Two-sided bounds on the ionization energies of trans-diazene

trans-Diazene, HNNH, is a chain H–N–N–H with dihedral angle τ (0° is cis), with its middle bond along z, lying in the yz plane when planar. It has N–H = 1.04 Å, N–N = 1.24 Å, ∠HNN = 107° and τ = 180°. Ĥ is the Coulomb Hamiltonian of 10 electrons (6 more are frozen) in 9 orbitals: 2bu² 3ag² 3bu² 1au² 4ag² of Hartree–Fock (RHF) in cc-pVDZ, and the span of their 4 most occupied MP2 natural virtuals. Its rounded integrals define a finite-basis problem, not the continuum one. Energies are in eV, with totals counted from E(RHF) = −110.007 Eh. The Fock levels are 2bu −25.25 (70% on N), 3ag −17.95 (73% on N), 3bu −17.43 (95% on N), 1au −13.89 (100% on N), 4ag −10.83 (87% on N), 1bg 6.46 (100% on N), 4bu 18.95 (54% on N), 5ag 19.18 and 5bu 25.97. Percentages are uncertified weights of orbitals on sets of like atoms and, below, of vectors in excitations i → a of the RHF determinant (only the largest are listed).

ψ is the lowest of 1402 ¹Ag states (in C₂h). Bound the vertical ionization energies I₁ ≤ I₂ ≤ …, counted within each symmetry, to ²Ag, ²Au and ²Bu states of HNNH⁺ in the same orbitals, with trial spaces of up to n + 1 holes and n particles (1h, 2h1p, …) and sharp floors under higher levels. Bounds are rounded outwards. Widths are taken from the printed bounds; other table entries, intermediate steps and diagnostics use unrounded values.

As exceptions, the intervals for I + ε and comparisons between bounds come from the printed numbers. In the tables, the Ritz value θ₁ is an upper bound, and so is rounded up.

A converged Temple bound fixes ψ's energy at −3.1392. Counted from there, Ritz values θ_j are upper bounds on I_j. Let W be the Gram matrix of their residuals, with W₁₁ = σ₁². Let β_m be level m + 1, rounded down after an untimed diagonalization and proved by a Cholesky factorization, so that I_(m+1) ≥ β_m. If θ_m < β_m, the eigenvalues of the m×m matrix θ_j δ_jk − W_jk/√((β_m − θ_j)(β_m − θ_k)) are lower bounds on I₁ to I_m (Lehmann; Temple for m = 1).

²Ag has 2244 states, beginning with 89% 4ag hole, 90% 3ag hole, 90% 3bu 1au → 1bg and 48% 3bu 1au → 1bg, and β₁ = 17.20, β₂ = 24.11 and β₃ = 26.16. The bare 4ag hole has θ = 10.826 + 3.139, and 35% of its variance is from 2h1p terms; its largest part is 12% 3bu 1au → 1bg. At 3h2p, θ₁ = 9.869, θ₂ = 17.437, W₁₁ = 24.11, W₂₂ = 17.84 and |W₁₂| = 2.947. Temple gives I₁ ≥ 9.869 − 24.11/(17.20 − 9.869) ≈ 6.58. For m = 2 the diagonal is 9.869 − 24.11/14.241 = 8.18 and 17.437 − 17.84/6.673 = 14.76, and the coupling 2.947/√(14.241×6.673) = 0.302, so I₁ ≥ 8.16 and I₂ ≥ 14.77.
space | size | ms | θ₁ | σ₁ | I₁ ≥ (m = 1) | I₁ ≥ (m = 2) | I₁ ≥ (m = 3) | I₂ without β₁
1h | 2 | 16 | 13.97 | 14.3 | −49.45 | −36.27 | – | [−6.02, 21.09]
2h1p | 31 | 23 | 11.83 | 10.5 | −8.80 | −4.60 | – | [2.89, 19.54]
3h2p | 213 | 29 | 9.87 | 4.91 | 6.58 | 8.16 | −22.41 | [14.77, 17.44]
4h3p | 742 | 94 | 9.65 | 2.69 | 8.69 | 9.14 | 9.20 | [16.46, 17.29]
5h4p | 1502 | 1100 | 9.576 | 0.926 | 9.463 | 9.516 | 9.524 | [17.150, 17.208]
6h5p | 2031 | 2600 | 9.5697 | 0.297 | 9.5581 | 9.5636 | 9.5643 | [17.193, 17.205]
At 5h4p, m = 3 is 2.2 times as tight as Temple. At 3h2p, m = 3 is 9.8 times looser than Temple.

²Au has 2156 states, beginning with 92% 1au hole, 89% 3bu 4ag → 1bg, 48% 1au 4ag² → 1bg² and 64% 3ag 3bu → 1bg, and β₁ = 19.48, β₂ = 22.12 and β₃ = 26.28. The bare 1au hole has θ = 13.887 + 3.139, and 20% of its variance is from 2h1p terms; its largest part is 6.4% 1au 4ag → 5ag. At 3h2p, Temple gives I₁ ≥ 14.167 − 3.235²/(19.48 − 14.167) ≈ 12.19.
space | size | ms | θ₁ | σ₁ | I₁ ≥ (m = 1) | I₁ ≥ (m = 2) | I₁ ≥ (m = 3)
1h | 1 | 7 | 17.03 | 11.8 | −39.79 | – | –
2h1p | 21 | 20 | 16.04 | 10.4 | −15.05 | −105 | –
3h2p | 189 | 24 | 14.17 | 3.23 | 12.19 | −20.42 | 7.04
4h3p | 705 | 99 | 14.10 | 2.35 | 13.07 | 13.40 | 13.58
5h4p | 1451 | 1100 | 14.044 | 0.423 | 14.010 | 14.021 | 14.029
6h5p | 1967 | 2700 | 14.0429 | 0.250 | 14.0313 | 14.0351 | 14.0377
At 5h4p, m = 3 is 2.3 times as tight as Temple. At 3h2p, m = 2 is 17 times looser than Temple.

²Bu has 2264 states, beginning with 70% 3bu hole, 84% 1au 4ag → 1bg, 67% 1au 4ag → 1bg and 62% 2bu hole, and β₁ = 17.60, β₂ = 22.75 and β₃ = 23.41. The bare 3bu hole has θ = 17.427 + 3.139, and 32% of its variance is from 2h1p terms; its largest part is 11% 1au 4ag → 1bg. At 4h3p, Temple gives I₁ ≥ 14.974 − 2.531²/(17.60 − 14.974) ≈ 12.53.
space | size | ms | θ₁ | σ₁ | I₁ ≥ (m = 1) | I₁ ≥ (m = 2) | I₁ ≥ (m = 3)
1h | 2 | 16 | 20.57 | 14.5 | – | – | –
2h1p | 32 | 25 | 17.05 | 10.3 | −175 | −11.93 | –
3h2p | 216 | 28 | 15.43 | 5.82 | −0.16 | 6.53 | –
4h3p | 750 | 98 | 14.98 | 2.53 | 12.53 | 14.15 | −6.55
5h4p | 1514 | 960 | 14.92 | 1.09 | 14.47 | 14.76 | 14.77
6h5p | 2048 | 3100 | 14.904 | 0.297 | 14.871 | 14.892 | 14.893
At 6h5p, m = 3 is 3.0 times as tight as Temple. At 4h3p, m = 3 is 8.8 times looser than Temple.

The best bounds, including those from β, compare with Koopmans' theorem (ε is the Fock level, as rounded) as follows, for the distinct tabulated levels enclosed to within 2 eV:
state | largest part | I | width/I | Koopmans' −ε | I + ε
1 ²Ag | 89% 4ag hole | [9.5643, 9.5697] | 0.056% | 10.83 | [−1.2657, −1.2603]
1 ²Au | 92% 1au hole | [14.0377, 14.0429] | 0.037% | 13.89 | [0.1477, 0.1529]
1 ²Bu | 70% 3bu hole | [14.893, 14.904] | 0.074% | 17.43 | [−2.537, −2.526]
2 ²Ag | 90% 3ag hole | [17.20, 17.205] | 0.029% | 17.95 | [−0.750, −0.745]